Closing an energy window from both sides: 8 electrons in 8 orbitals of the molecule C=[SiH]OCC

The molecule C₃H₈OSi (SMILES C=[SiH]OCC, with its heavy atoms numbered from the left). Bond lengths in Å: C1–Si 1.75; Si–O 1.62; C1–H6 1.08. We keep 8 electrons in 8 localized RHF/6-31G orbitals, and freeze the other 40. Filled in the mean field: 1 = σ(Si–O), 2 = σ(C1–Si), 3 = σ(C1–H6), 4 = π(C1–Si). Empty: 5 = π*(C1–Si), 6 = σ*(Si–O), 7 = σ*(C1–Si), 8 = σ*(C1–H6).

H = Σ h_pq E_pq + ½ Σ (pq|rs)(E_pq E_rs − δ_qr E_ps), where E_pq = a_p†a_q + b_p†b_q, and a and b annihilate up and down electrons. Our bounds are for this finite model, defined by these rounded integrals, with h_pq = h_qp, (pq|rs) = (qp|rs) = (rs|pq) and all others zero. Repulsion integrals under 12 were replaced by their mean field. All energies are in millihartree.
h11 = −3256, h22 = −3381, h33 = −3206, h44 = −2684, h55 = −2410, h66 = −2100, h77 = −2527, h88 = −2310, h12 = −59, h13 = −8, h14 = 2, h16 = 16, h17 = 71, h23 = −146, h26 = −74, h27 = −278, h28 = −61, h34 = −1, h36 = 37, h37 = −44, h38 = −319, h45 = −313, h57 = −1, h58 = −1, h67 = 167, h68 = −79, h78 = −57
(11|11) = 829, (11|22) = 270, (11|33) = 188, (11|44) = 233, (11|55) = 303, (11|66) = 509, (11|77) = 302, (11|88) = 183, (22|22) = 598, (22|33) = 388, (22|44) = 422, (22|55) = 381, (22|66) = 320, (22|77) = 514, (22|88) = 394, (33|33) = 677, (33|44) = 376, (33|55) = 321, (33|66) = 214, (33|77) = 377, (33|88) = 638, (44|44) = 390, (44|55) = 351, (44|66) = 266, (44|77) = 390, (44|88) = 370, (55|55) = 358, (55|66) = 310, (55|77) = 372, (55|88) = 318, (66|66) = 412, (66|77) = 325, (66|88) = 211, (77|77) = 482, (77|88) = 383, (88|88) = 651
(16|16) = 104, (23|23) = 18, (24|24) = 53, (25|25) = 19, (26|26) = 20, (27|27) = 113, (28|28) = 20, (34|34) = 25, (35|35) = 18, (37|37) = 16, (38|38) = 156, (45|45) = 103, (47|47) = 22, (48|48) = 14, (56|56) = 18, (57|57) = 30, (58|58) = 13, (67|67) = 29, (78|78) = 19
(11|16) = −161, (11|17) = 43, (11|26) = 37, (11|27) = −47, (11|38) = 13, (11|45) = −55, (11|67) = −51, (22|16) = 34, (22|17) = −24, (22|23) = 14, (22|27) = 75, (22|37) = 22, (22|38) = 91, (22|45) = 59, (33|16) = 16, (33|17) = −18, (33|23) = 24, (33|27) = 99, (33|28) = 30, (33|36) = −37, (33|45) = 127, (33|67) = −12, (44|16) = 23, (44|17) = −15, (44|27) = 56, (44|38) = 72, (44|45) = 72, (55|16) = 13, (55|27) = 23, (55|38) = 63, (55|45) = 22, (66|16) = −46, (66|17) = 13, (66|26) = 12, (66|27) = −41, (66|38) = 25, (66|45) = −44, (66|67) = −19, (77|16) = 23, (77|17) = −19, (77|23) = 13, (77|27) = 70, (77|37) = 16, (77|38) = 89, (77|45) = 51, (88|16) = 15, (88|17) = −18, (88|23) = 16, (88|27) = 108, (88|28) = 23, (88|36) = −33, (88|38) = −18, (88|45) = 126
(16|17) = −23, (23|28) = 16, (23|37) = 12, (23|78) = 13, (24|34) = 16, (24|35) = 15, (24|57) = 35, (25|47) = 20, (26|67) = −21, (27|36) = −12, (27|38) = 44, (27|45) = 81, (28|78) = 16, (34|35) = 20, (34|48) = 16, (34|58) = 15, (35|48) = 14, (35|58) = 14, (36|45) = −13, (37|78) = 14, (38|45) = 40, (38|68) = −12, (48|58) = 13

We want a narrow window on the energy E of the lowest singlet. Is the lower bound or the trial state more at fault? The variational 2-RDM (two-electron reduced density matrix) lower bound, or bootstrap, is a semidefinite program. Its unknowns are the one- and two-body moments (expectation values), and it minimizes ⟨H⟩ under conditions that the true state meets. The moments that it finds, the minimizer, need not be those of any state. They can be taken real, and averaged over spin rotations. We start with the sum rules ⟨N⟩ = 8, ⟨E_pq N⟩ = 8⟨E_pq⟩ and ⟨S²⟩ = 0, and with ⟨O†O⟩ ≥ 0 for every O that removes two electrons (the P condition), adds two (Q) or moves one (G). At each step we try further conditions, going on to larger ones, up to a limit, if none gains much. We shortlist them by their results, and from that list keep the cheapest that gains at least half as much as the best. We then try some larger trial states, and take the smallest that would gain more than that condition did. As if full CI were out of reach, we allow at most 1499 coefficients.

For orbital 1, say, α1 = a1†a1, β1 = b1†b1, α1′ = 1 − α1, n1 = E11, m1 = 2 − n1, S1 is its spin, and z1, s1 and d1 project on zero, single and double occupation. A configuration lists the number of electrons in each orbital. The upper bound comes from a cheap configuration-interaction (CI) trial state, here CI in the configurations 22220000, 22202000, 21211010, 22020002, 20220020, 02220200, 21120011 and 22111001, at −15305.180. Its main configurations, with their weights rounded down, are 22220000 94.8%, 22202000 2.7%, 21211010 0.86%, 22020002 0.66%, 20220020 0.35%, 02220200 0.18%. We start from the minimizer's likeliest configuration, and add others, now and later, in order of their gains in perturbation theory. Numbers are computed in floating point unless they are called proved. Proved bounds are rounded outwards. Unproved energies and gains can be off by 1 in their last digit, as we round them so that they add up. Working uses the printed numbers, an expectation value given without working uses the unrounded moments, and a 0 may be a small number rounded.

Step 1. P, Q and G give −15318.340, which leaves a gap of 13.160. We show a few of the moments, rounded, in units of 10⁻⁴. We mostly pick ones that differ a lot from the trial state's, or that a test below depends on.
moment | meaning | trial state | minimizer
m4 | holes in π(C1–Si) | 653 | 926
n5 | electrons in π*(C1–Si) | 653 | 918
z2 | σ(C1–Si) empty | 36 | 64
m1n5 | holes in σ(Si–O) times electrons in π*(C1–Si) | 0 | 138
m1n6 | holes in σ(Si–O) times electrons in σ*(Si–O) | 74 | 138
S2·S5 | spin correlation of σ(C1–Si) and π*(C1–Si) | 22 | 45
E72E54 | electrons from σ(C1–Si) to σ*(C1–Si) and from π(C1–Si) to π*(C1–Si) | −1575 | −1862
Against the trial state, the minimizer changes the terms of H that move no electrons by +20.29. Among the others, it saves most on moving two electrons from σ(C1–Si) and π(C1–Si) to π*(C1–Si) and σ*(C1–Si) (−5.31), then a pair from π(C1–Si) to π*(C1–Si) (−4.71), then a pair from σ(C1–H6) to σ*(C1–H6) (−4.11).
With K = n5 + n6 + n7 + n8 electrons excited, ⟨K(K − 1)⟩/⟨K⟩ would be 1 for double excitations alone. It is 1.00 in the trial state and 1.86 in the minimizer, whose excitations come in larger bunches.

Erdahl's T1 condition is ⟨O†O + OO†⟩ ≥ 0 for any sum O of products of three annihilators. The three-body terms cancel. T2 is like T1, but for products of a creator followed by two annihilators. The negative eigenvalues of the whole T1 matrix, over spin orbitals, add up to −2394 in those units, with most weight on products of the orbitals 348 (9%), 156 (8%), 247 (5%) and 257 (4%). Those of T2 add up to −11768, led by 5†38 (2%), 5†45 (2%), 3†18 (2%) and 4†45 (1%).

To find the numbered tests, we scan thousands of simple inequalities at the minimizer, and pick a few that it breaks, favouring short ones with a large estimated gain.

(1) An odd number of electrons in σ(Si–O), π*(C1–Si) and σ*(Si–O) leaves a net spin. With Y = m1 − n5 − n6 + 1 and T = S1 + S5 + S6, Y + 2Tz is odd, so its square is at least 1, and averaging over rotations gives 3Y² + 4T² ≥ 3.
⟨Y²⟩ = ⟨1 + 3 m1 − n5 − n6 + 2 z1 + 2 d5 + 2 d6 − 2 m1n5 − 2 m1n6 + 2 n5n6⟩ = 10000 + 3(73) − 918 − 80 + 2(35) + 2(382) + 2(37) − 2(138) − 2(138) + 2(65) = 9707
⟨T²⟩ = ⟨¾ s1 + ¾ s5 + ¾ s6 + 2 S1·S5 + 2 S1·S6 + 2 S5·S6⟩ = ¾(3) + ¾(154) + ¾(6) + 2(−2) + 2(0) + 2(−1) ≈ 116
⟨3Y² + 4T² − 3⟩ = 3(9707) + 4(116) − 30000 = −415, which is impossible. The trial state gives 0.

(2) The spin of π*(C1–Si) can couple to σ(C1–Si) only while that holds one electron, and S2·S5 is −¾ in a singlet and ¼ in a triplet. So S2·S5 ≤ ¼ s2.
⟨¼ s2 − S2·S5⟩ = ¼(106) − 45 = −18.5, which is impossible. The trial state gives 2.9.

T2′ extends T2 by letting each of its two squares add its own single annihilators, on any of the same orbitals, to O. Braces limit O to some orbitals. Three sets in braces give the orbitals for each of O's three factors. Doublet or quartet limits O to that spin. We can ask that a few orbitals have a positive reduced density matrix, with only the electron numbers and spins that the other orbitals can complete. Its higher moments are new unknowns, shared with any other condition on those orbitals.
A condition's cost is its number of Lagrange multipliers: one for an equation or inequality, and r(r + 1)/2 for each spin block with r rows, which makes 6304 for P, Q and G. Its least eigenvalue is that of its matrix at the current minimizer, in the moments' units, with a row for each distinct product of operators. Its gain is the rise in the bound when we add it and solve again. A density matrix has a row for each allowed state. Higher moments are chosen to make the least eigenvalue as large as possible, even where kept conditions share them.
To search for good orbitals for a type of condition, we estimate the gains of many choices, solve with up to three of the most promising, and list the best. Other candidates may just take the orbitals of a numbered test. In all we solve with 11 conditions, and list 7.
condition | cost | least eigenvalue | gain
density matrix of {2,5} | 15 | −9.3 | 0.117
(2) for every choice of orbitals | 56 | – | 0.205
(1) for every choice of orbitals | 56 | – | 0.280
T2′ on {2,5} | 81 | −33 | 0.085
T2 on {3,8}†{3,8}{4,5} | 172 | −30 | 0.951
quartet T1 on {1,2,4,5,6,7} | 210 | −18 | 0.507
quartet T2 on {1,3,5,8}†{2,4,8}{3,4,8} | 300 | −18 | 0.818
We keep T2 on {3,8}†{3,8}{4,5}, and the gap falls to 12.209.

We can also lower the upper bound. The trial state has 11 coefficients, one for each spin-adapted configuration, and we try some with more.
trial state | coefficients | fall in energy
the same CI with 22211000, 20202020, 22002002, 02220110, 22200020, 21202010, 21011012 and 21102011 added | 21 | 3.709
CI with no singly occupied orbital (DOCI) | 70 | −13.570
CI with a fixed number of electrons in each group of orbitals (2 in {1,6}, 2 in {2,7}, 2 in {3,8}, 2 in {4,5}) | 150 | 3.570
multireference CISD (up to two electrons moved from 22220000 or 22202000) | 261 | 5.347
We move to the same CI with 22211000, 20202020, 22002002, 02220110, 22200020, 21202010, 21011012 and 21102011 added, at −15308.889, and the gap falls to 8.500.

Step 2.
moment | meaning | trial state | minimizer
d7 | σ*(C1–Si) doubly occupied | 42 | 63
m1n5 | holes in σ(Si–O) times electrons in π*(C1–Si) | 0 | 144
m1n6 | holes in σ(Si–O) times electrons in σ*(Si–O) | 81 | 142
n5n8 | electrons in π*(C1–Si) times electrons in σ*(C1–H6) | 33 | 207
E72E54 | electrons from σ(C1–Si) to σ*(C1–Si) and from π(C1–Si) to π*(C1–Si) | −1694 | −1853
⟨K(K − 1)⟩/⟨K⟩ is 1.88, against 1.04 in the trial state.

The negative eigenvalues of T1 add up to −2372, led by 156 (10%), 348 (9%), 157 (5%) and 247 (4%). Those of T2 add up to −10986, led by 5†38 (2%), 4†16 (2%), 5†45 (2%) and 2†15 (1%).

(3) This tests the spins and occupations of σ(Si–O), π*(C1–Si) and σ*(Si–O) with the T1 operators u = a1b5a6 and v = b1a5a6, writing (u,v) for ⟨u†v + vu†⟩.
(u,u) = ⟨α1β5α6 + α1′β5′α6′⟩ = ⟨½ m1 − ¼ m1n5 − ¼ m1n6 + ¼ n5n6 − ⅓ S1·S5 + ⅓ S1·S6 − ⅓ S5·S6⟩ = ½(75) − ¼(144) − ¼(142) + ¼(45) − ⅓(0) + ⅓(0) − ⅓(1) ≈ −23.1, which is already impossible
(v,v) = ⟨β1α5α6 + β1′α5′α6′⟩ = ⟨½ m1 − ¼ m1n5 − ¼ m1n6 + ¼ n5n6 − ⅓ S1·S5 − ⅓ S1·S6 + ⅓ S5·S6⟩ = ½(75) − ¼(144) − ¼(142) + ¼(45) − ⅓(0) − ⅓(0) + ⅓(1) ≈ −22.4, which is already impossible
(u,v) = ⟨−a1†b5†b1a5⟩ = ⟨⅔ S1·S5⟩ = ⅔(0) = 0
For O = u + v, (O,O) = −23.1 + (−22.4) + 2(0) = −45.5, which is impossible. The trial state gives 2.1.

(4) The spin of σ*(C1–Si) can't pair fully with σ(C1–Si) and π*(C1–Si) at once. They have spin j ≤ 1, and its product with a spin ½ is at least −(j + 1)/2. So S7·(S2 + S5) ≥ −s7.
⟨s7 + S2·S7 + S5·S7⟩ = 107 + (−65) + (−65) = −23, which is impossible. The trial state gives 5.7. Mixing in 23/28.7 ≈ 80% of the trial state would repair it, so alone it can close at most that much of the gap.

We solve with 13 conditions, and list 9.
condition | cost | least eigenvalue | gain
(4) alone | 1 | – | 0.106
(3) with any coefficients | 3 | −23 | 0.244
T2′ on {4,7} | 81 | −24 | 0.057
density matrix of {2,5,7} | 105 | −1.8 | 0.303
(3) for every choice of orbitals | 168 | – | 0.256
quartet T2 on {1,3,5,8}†{2,4,8}{3,4,8} | 300 | −19 | 0.141
quartet T1 on {1,2,3,4,5,6,7} | 630 | −32 | 0.923
density matrix of {3,5,6,8} | 945 | −0.74 | 0.737
T1 on {2,4,5}{5,6,7}{1,2,4,5,7} | 1446 | −33 | 1.116
We keep quartet T1 on {1,2,3,4,5,6,7}, and the gap falls to 7.577.

trial state | coefficients | fall in energy
the same CI with 22111100, 02202200, 21120110 and 20220200 added | 27 | 0.691
the same CI with 22111100, 02202200, 21120110, 20220200, 20222000, 22022000, 20020022 and 20220002 added | 31 | 1.207
CI with at most two singly occupied orbitals | 630 | −15.283
CISDTQ (up to four electrons moved from 22220000) | 1195 | 2.512
We move to the same CI with 22111100, 02202200, 21120110, 20220200, 20222000, 22022000, 20020022 and 20220002 added, at −15310.096, and the gap falls to 6.370.

Step 3.
moment | meaning | trial state | minimizer
z2 | σ(C1–Si) empty | 41 | 61
m1n5 | holes in σ(Si–O) times electrons in π*(C1–Si) | 3 | 130
m3n8 | holes in σ(C1–H6) times electrons in σ*(C1–H6) | 320 | 384
m4n6 | holes in π(C1–Si) times electrons in σ*(Si–O) | 4 | 130
E72E54 | electrons from σ(C1–Si) to σ*(C1–Si) and from π(C1–Si) to π*(C1–Si) | −1693 | −1857
Against the trial state, the minimizer changes the terms of H that move no electrons by +10.60. Among the others, it saves most on moving two electrons from σ(C1–Si) and π(C1–Si) to π*(C1–Si) and σ*(C1–Si) (−3.12), then a pair from σ(Si–O) to σ*(Si–O) (−1.72), then a pair from σ(C1–Si) to σ*(C1–Si) (−1.33).
⟨K(K − 1)⟩/⟨K⟩ is 1.78, against 1.05 in the trial state.

The negative eigenvalues of T1 add up to −1418, led by 378 (5%), 245 (4%), 348 (4%) and 457 (4%). Those of T2 add up to −7674, led by 5†45 (3%), 4†45 (2%), 4†38 (2%) and 4†15 (2%).

(5) W = 3 S2·S7 − 5 S2·S5 vanishes unless σ(C1–Si) has an unpaired electron. If only orbital 7 has one too, W ≥ −9/4, and if only 5 has, W ≥ −5/4. If both have, W is −½ in the quartet and −3 or 4 in the doublets. So W ≥ −3 s2.
⟨3 s2 + 3 S2·S7 − 5 S2·S5⟩ = 3(113) + 3(−66) − 5(41) = −64, which is impossible. The trial state gives 34.

(6) This tests the amplitude for moving a pair from σ(C1–Si) to σ(C1–H6) with the T1 operators u = a3b3a8, v = a2b2a8 and w = a4b4a8.
(u,u) = ⟨α3β3α8 + α3′β3′α8′⟩ = ⟨½ n8 + z3 − ½ m3n8⟩ = ½(205) + 92 − ½(384) = 2.5
(v,v) = ⟨α2β2α8 + α2′β2′α8′⟩ = ⟨½ n8 + z2 − ½ m2n8⟩ = ½(205) + 61 − ½(100) = 113.5
(w,w) = ⟨α4β4α8 + α4′β4′α8′⟩ = ⟨½ n8 + z4 − ½ m4n8⟩ = ½(205) + 370 − ½(135) = 405
(u,v) = ⟨a3†b3†b2a2⟩ = ⟨½ E32²⟩ = ½(73) = 36.5
(u,w) = ⟨a4†b4†b3a3⟩ = ⟨½ E43²⟩ = ½(126) = 63
(v,w) = ⟨a4†b4†b2a2⟩ = ⟨½ E42²⟩ = ½(30) = 15
For O = 9u − 2v − w, (O,O) = 81(2.5) + 4(113.5) + 405 − 36(36.5) − 18(63) + 4(15) = −1326.5, which is impossible. The trial state gives 574.

We solve with 11 conditions, and list 7.
condition | cost | least eigenvalue | gain
T2′ on {2,5} | 81 | −25 | 0.051
T1 on {2,3,4,8} | 220 | −16 | 0.564
(5) for every choice of orbitals | 336 | – | 0.056
T2 on {4,5,7}†{2,4}{5,7} | 378 | −26 | 0.337
T1 on {2,3,4}{2,3,4}{5,7,8} | 423 | −21 | 0.783
T1 on {2,4,5}{5,6,7}{1,2,4,5,7} | 1446 | −32 | 0.635
quartet T2 on {3,4,5,8}†{2,4,5,7,8}{3,4,5,7,8} | 1830 | −27 | 1.011
We keep T1 on {2,3,4,8}, and the gap falls to 5.806.

trial state | coefficients | fall in energy
the same CI with 20111021 and 21120002 added | 34 | 0.186
multireference CISD (up to two electrons moved from 22220000, 22202000 or 21211010) | 560 | 0.957
CISDT (up to three electrons moved from 22220000) | 569 | −1.341
CISDTQ (up to four electrons moved from 22220000) | 1195 | 1.305
We move to multireference CISD (up to two electrons moved from 22220000, 22202000 or 21211010), at −15311.053, and the gap falls to 4.849.

Step 4.
moment | meaning | trial state | minimizer
d7 | σ*(C1–Si) doubly occupied | 44 | 64
m1n5 | holes in σ(Si–O) times electrons in π*(C1–Si) | 6 | 128
m4n6 | holes in π(C1–Si) times electrons in σ*(Si–O) | 7 | 127
S4·S7 | spin correlation of π(C1–Si) and σ*(C1–Si) | 26 | 34
E52E74 | electrons from σ(C1–Si) to π*(C1–Si) and from π(C1–Si) to σ*(C1–Si) | 11 | −96
⟨K(K − 1)⟩/⟨K⟩ is 1.75, against 1.05 in the trial state.

The negative eigenvalues of T1 add up to −1322, led by 378 (5%), 245 (4%), 348 (4%) and 246 (4%). Those of T2 add up to −6935, led by 5†45 (3%), 4†45 (2%), 5†46 (2%) and 4†15 (2%).

(7) The spin of π(C1–Si) can couple to σ*(C1–Si) only while that holds one electron. So S4·S7 ≤ ¼ s7.
⟨¼ s7 − S4·S7⟩ = ¼(108) − 34 = −7, which is impossible. The trial state gives 4.6.

We solve with 11 conditions, and list 7.
condition | cost | least eigenvalue | gain
density matrix of {4,7} | 15 | −3.6 | 0.026
(7) for every choice of orbitals | 56 | – | 0.047
T2′ on {2,5,7} | 606 | −19 | 0.163
quartet T1 on {2,3,4,5,6,7,8} | 630 | −11 | 0.175
quartet T2 on {1,2,3,4,5,7}†{2,5,7}{4,5,7} | 666 | −27 | 0.669
T1 on {5,7}{4,5,8}{2,3,4,5} | 735 | −30 | 0.377
quartet T2 on {3,4,5,8}†{2,4,5,7,8}{3,4,5,7,8} | 1830 | −22 | 0.754
We keep quartet T2 on {1,2,3,4,5,7}†{2,5,7}{4,5,7}, and the gap falls to 4.180.

trial state | coefficients | fall in energy
the same CI with 20020022, 02020202 and 00220220 added | 563 | 0.218
the same CI with 20020022, 02020202, 00220220, 22011002, 02211200, 02111201, 20002022 and 01120211 added | 570 | 0.308
CISDTQ (up to four electrons moved from 22220000) | 1195 | 0.348
The condition gained more, so the trial state stays.

Step 5. The unit is now 10⁻⁵.
moment | meaning | trial state | minimizer
z1 | σ(Si–O) empty | 239 | 324
m1n5 | holes in σ(Si–O) times electrons in π*(C1–Si) | 55 | 1220
n5n6 | electrons in π*(C1–Si) times electrons in σ*(Si–O) | 65 | 1210
S1·S2 | spin correlation of σ(Si–O) and σ(C1–Si) | −1 | −44
E61² | a pair from σ(Si–O) to σ*(Si–O) | −9151 | −10494
Against the trial state, the minimizer changes the terms of H that move no electrons by +7.89. Among the others, it saves most on moving a pair from σ(Si–O) to σ*(Si–O) (−1.40), then two electrons from σ(C1–Si) and π(C1–Si) to π*(C1–Si) and σ*(C1–Si) (−1.33), then a pair from σ(C1–H6) to σ*(C1–H6) (−1.24).
⟨K(K − 1)⟩/⟨K⟩ is 1.65, against 1.05 in the trial state.

The negative eigenvalues of T1 add up to −10617, led by 348 (6%), 358 (4%), 378 (4%) and 156 (4%). Those of T2 add up to −53479, led by 4†15 (3%), 5†46 (3%), 8†36 (2%) and 5†45 (2%).

(8) The spin of σ(Si–O) can't pair fully with σ(C1–Si) and σ*(C1–Si) at once. They have spin j ≤ 1. So S1·(S2 + S7) ≥ −s1.
⟨s1 + S1·S2 + S1·S7⟩ = 47 + (−44) + (−34) = −31, which is impossible. The trial state gives 9.2. So alone it can close at most 31/40.2 ≈ 77% of the gap.

We solve with 10 conditions, and list 7.
condition | cost | least eigenvalue | gain
(8) alone | 1 | – | 0.008
(8) for every choice of orbitals | 168 | – | 0.009
T2′ on {3,6,8} | 606 | −162 | 0.120
quartet T1 | 1596 | −105 | 0.218
quartet T2 on {3,4,5,8}†{2,4,5,7,8}{3,4,5,7,8} | 1830 | −147 | 0.420
quartet T2 on {3,5,6,7,8}†{2,4,5,6,8}{3,4,5,6,8} | 2850 | −191 | 0.593
T2 on {3,4,5,6,8}†{3,6,8}{4,6,8} | 2950 | −166 | 0.278
We keep quartet T2 on {3,4,5,8}†{2,4,5,7,8}{3,4,5,7,8}, and the gap falls to 3.760.

trial state | coefficients | fall in energy
the same CI with 20020022, 02020202 and 00220220 added | 563 | 0.218
the same CI with 20020022, 02020202, 00220220, 22011002, 02211200, 02111201, 20002022 and 01120211 added | 570 | 0.308
CISDTQ (up to four electrons moved from 22220000) | 1195 | 0.348
The condition gained more, so the trial state stays.

We stop here, at our limit of five steps.

These five additions cost 3518. Leaving out each addition in turn would lose 0.002, 0.466, 0.263, 0.335 and 0.420. For comparison, with the last trial state, P, Q and G would leave 2.125 with all of T1 at a cost of 15792, or 0.564 with all of T2′ at a cost of 164856.

For the conditions that we kept, the Lagrange multipliers write H as a constant plus terms with nonnegative expectation values (a sum-of-squares certificate, too long to print). Rounding them and the trial state, checking in exact arithmetic and rounding the result outwards proves −15314.813 ≤ E ≤ −15311.053.
Evaluating the certificate in the trial state shows where the remaining gap is, rounded so as to add up: 0.412 in P, 0.367 in Q, 1.724 in G, 0.018 in T2 on {3,8}†{3,8}{4,5}, 0.510 in quartet T1 on {1,2,3,4,5,6,7}, 0.113 in T1 on {2,3,4,8}, 0.256 in quartet T2 on {1,2,3,4,5,7}†{2,5,7}{4,5,7} and 0.360 in quartet T2 on {3,4,5,8}†{2,4,5,7,8}{3,4,5,7,8}. Full CI, which is affordable here, gives −15311.441, so 0.388 of the gap is the trial state's own error.